A strict-correlation bound on the ground state of three electrons hopping on 5 sites in a row

A finite lattice model has three spin-polarized electrons, at most one per site. The sites are at A 0, B 1, C 2, D 3, E 4. The softened Coulomb pair energy 120/√(r² + 1) is rounded to w = 85, 54, 38, 29 at distances r = 1, 2, 3, 4. An attraction −w to each of A and C (−120 on the site itself) gives the rounded site energies v = A −174, B −170, C −174, D −123, E −83. With n_i counting the particles on site i, the Hamiltonian is Ĥ = T + Σ v_i n_i + W, where W is the total repulsion and T hops with amplitude −t = −15 along the bonds AB, BC, CD, DE. E₀ is its lowest eigenvalue.

Bounds are rounded outwards (lower ones down, upper ones up). Gaps come from the printed numbers.

The pair energies are
   B  C  D  E
A 85 54 38 29
B    85 54 38
C       85 54
D          85

Upper bounds. Without hopping, a best configuration (list of occupied sites) is ABC, with repulsion 85 + 54 + 85 = 224 and site energy −518, so E₀ ≤ −294. A trial vector from diagonalizing 10 states gives E₀ ≤ −324.58, with ⟨n⟩ = A 0.96, B 0.40, C 0.68, D 0.55, E 0.40 (rounding makes them total 2.99). Gaps are relative to the 30.58 that hopping gains.

Lower bounds. For any potential u, Ĥ = (T + Σ (v_i + u_i) n_i) + (W − Σ u_i n_i). The first part describes free fermions, and is at least the sum of its lowest filled levels, which are rounded down here. The second is classical, and is at least its minimum over the 10 configurations.
1. Take u = 0. The filled levels sum to −194.30 − 176.16 − 152.26 = −522.72. The classical minimum is 137, at ACE. So E₀ ≥ −385.72 (gap 200%).
2. Take u = −v, which leaves bare hopping. The filled levels sum to −25.99 − 15.00 + 0.00 = −40.99. The classical minimum is 224 − 518 = −294, at ABC (tied with ACD and ACE). So E₀ ≥ −334.99 (gap 34%).
3. Take the mean field of the trial occupations, Σ_{j≠i} w_ij ⟨n_j⟩, rounded and shifted: u = (0, 81, 51, 47, 24). The filled levels sum to −176.71 − 131.93 − 85.55 = −394.19. The classical minimum is 177 − 156 = 21, at BCE. So E₀ ≥ −373.19 (gap 159%).
4. Maximize over u, which is Kohn–Sham theory with the strictly correlated functional, and round: u = (42, 82, 82, 40, 0). The filled levels sum to −137.16 − 110.49 − 93.24 = −340.89. The classical minimum is 177 − 164 = 13, at ABD (tied with ACD, ACE and BCE). So E₀ ≥ −327.89 (gap 11%).

Before u is rounded, mixtures of the free ground states and of the classical minima share one density, A 0.96, B 0.42, C 0.61, D 0.49, E 0.51 (uncertified; rounding makes them total 2.99). The determinant of the filled levels is itself a trial state, with energy at most −322.5. The gap of 3.31 has two sources: the trial vector lies 1.09 above step 4's sum of levels and 2.22 above its classical minimum. Eight of the vector's likeliest configurations are
configuration | repulsion W | Σu | W − Σu above its minimum | probability
ACD | 54 + 38 + 85 = 177 | 164 | 0 | 0.307
ACE | 54 + 29 + 54 = 137 | 124 | 0 | 0.281
ABD | 85 + 38 + 54 = 177 | 164 | 0 | 0.223
ABE | 85 + 29 + 38 = 152 | 124 | 15 | 0.092
ABC | 85 + 54 + 85 = 224 | 206 | 5 | 0.054
BCE | 85 + 38 + 54 = 177 | 164 | 0 | 0.019
BCD | 85 + 54 + 85 = 224 | 204 | 7 | 0.016
ADE | 38 + 29 + 85 = 152 | 82 | 57 | 0.0075

Changing the hopping, with u optimized anew and each gap relative to that hopping's gain:
t | E₀ ≥, with u = 0 | E₀ ≥, best u | E₀ ≤ | gap
2 | −381.1 | −297.26 | −296.69 | 21%
5 | −381.5 | −303.85 | −302.27 | 19%
15 | −385.8 | −327.89 | −324.58 | 11%
50 | −448.4 | −417.60 | −412.88 | 4.0%
200 | −847.5 | −820.18 | −816.11 | 0.78%